Width of the first band of the optical superlattice −0.8 cos 2x + cos 8x

An atom on the infinite line has H = −d²/dx² + V with V = −0.8 cos 2x + cos 8x, of period π, in recoil units. Bound the width of band 1, counting the lowest as 1.

Bounds are rounded outwards (lower ones down, upper ones up). Percentages, and bounds on the width for this V, come from the printed numbers.

V is even, so by Floquet theory gap n lies between the levels aₙ and bₙ that grow out of cos nx and sin nx. Band 1 runs from a₀ to min(a₁, b₁), and bounding all three as below shows that these are a₀ and a₁. Subdividing the period proves V ≥ v = −1.58, against −1.8 from the amplitudes alone.

a₀ is the lowest level among 1, cos 2x, cos 4x, …, where
V × 1 = −0.8 cos 2x + cos 8x
V cos 2x = −0.4 − 0.4 cos 4x + 0.5 cos 6x + 0.5 cos 10x
V cos 4x = −0.4 cos 2x + 0.5 cos 4x − 0.4 cos 6x + 0.5 cos 12x
Twice the mean of f(H − E)g, for f and g up to cos 4x, is the matrix

  [−2E, −0.8, 0]
  [−0.8, 4 − E, −0.4]
  [0, −0.4, 16.5 − E]

At E = −0.078 its pivots in Gaussian elimination (exact in sign) are 0.156, −0.0246 and 23.1. As one is negative, min–max gives a₀ < −0.078. On the omitted waves H − E ≥ q² + v − E, where q ≥ 6 is the wave number. So the Schur complement is at least the matrix minus Σ uuᵀ/(q² + v − E), with u each wave's column of couplings. For the lower bound take E = −0.087:

omitted | u | denominator
cos 6x | (0, 0.5, −0.4) | 36 − 1.58 + 0.087 = 34.507
cos 8x | (1, 0, 0) | 64 − 1.58 + 0.087 = 62.507
cos 10x | (0, 0.5, 0) | 100 − 1.58 + 0.087 = 98.507
cos 12x | (0, 0, 0.5) | 144 − 1.58 + 0.087 = 142.507

The entries that change are
(1, 1): 0.174 − 1/62.507 ≈ 0.1580
(2, 2): 4.087 − 0.25/34.507 − 0.25/98.507 ≈ 4.0772
(2, 3): −0.4 + 0.2/34.507 ≈ −0.3942
(3, 3): 16.587 − 0.16/34.507 − 0.25/142.507 ≈ 16.5806

The pivots become 0.158, 0.0266 and 10.7. As none is negative, a₀ ≥ −0.087.

a₁ is the lowest level among cos x, cos 3x, cos 5x, …, where
V cos x = −0.4 cos x − 0.4 cos 3x + 0.5 cos 7x + 0.5 cos 9x
V cos 3x = −0.4 cos x + 0.1 cos 5x + 0.5 cos 11x
V cos 5x = 0.1 cos 3x − 0.4 cos 7x + 0.5 cos 13x
Up to cos 5x the matrix is

  [0.6 − E, −0.4, 0]
  [−0.4, 9 − E, 0.1]
  [0, 0.1, 25 − E]

At E = 0.581 its pivots are 0.0190, −0.00205 and 29.3. As one is negative, a₁ < 0.581. For the lower bound take E = 0.572:

omitted | u | denominator
cos 7x | (0.5, 0, −0.4) | 49 − 1.58 − 0.572 = 46.848
cos 9x | (0.5, 0, 0) | 81 − 1.58 − 0.572 = 78.848
cos 11x | (0, 0.5, 0) | 121 − 1.58 − 0.572 = 118.848
cos 13x | (0, 0, 0.5) | 169 − 1.58 − 0.572 = 166.848

The entries that change are
(1, 1): 0.028 − 0.25/46.848 − 0.25/78.848 ≈ 0.019493
(1, 3): 0 + 0.2/46.848 ≈ 0.004269
(2, 2): 8.428 − 0.25/118.848 ≈ 8.425896
(3, 3): 24.428 − 0.16/46.848 − 0.25/166.848 ≈ 24.423086

The pivots become 0.0195, 0.218 and 24.3. As none is negative, a₁ ≥ 0.572.

So 0.65 ≤ a₁ − a₀ ≤ 0.668. With other numbers of waves in each sector:

waves | a₀ | a₁ | uncertainty/width | time
1 | [−0.14, 0.01] | [0.568, 0.601] | 28% | 3 ms
2 | [−0.0868, −0.0784] | [0.5725, 0.5810] | 2.6% | 3 ms
3 | [−0.0867, −0.0786] | [0.5724, 0.5810] | 2.5% | 2 ms
4 | [−0.0867, −0.0787] | [0.5726, 0.5759] | 1.7% | 2 ms
5 | [−0.086496, −0.086440] | [0.5726824, 0.5726885] | 0.0094% | 2 ms
6 | [−0.08649450, −0.08649434] | [0.57268254, 0.57268270] | 4.9×10⁻⁵% | 2 ms

The width therefore lies in [0.65917688, 0.65917720], about 66% of the free value 1 − 0.

A band's Wannier function is centred on x = 0 if its two edges have the same parity, and on π/2 otherwise (Kohn, Zak). Certified with up to 24 waves, and rounded outwards:

band | bottom | top | centre
1 | a₀ ≥ −0.087 | a₁ ≤ 0.573 | 0
2 | b₁ ≥ 1.370 | b₂ ≤ 3.976 | 0
3 | a₂ ≥ 4.055 | b₃ ≤ 8.969 | π/2

Changing one amplitude:

amplitude of cos 8x | width of band 1
−1 | [0.659, 0.660]
0 | [0.659, 0.660]
0.5 | [0.659, 0.660]
1 | [0.659, 0.660]
2 | [0.657, 0.658]
3 | [0.655, 0.656]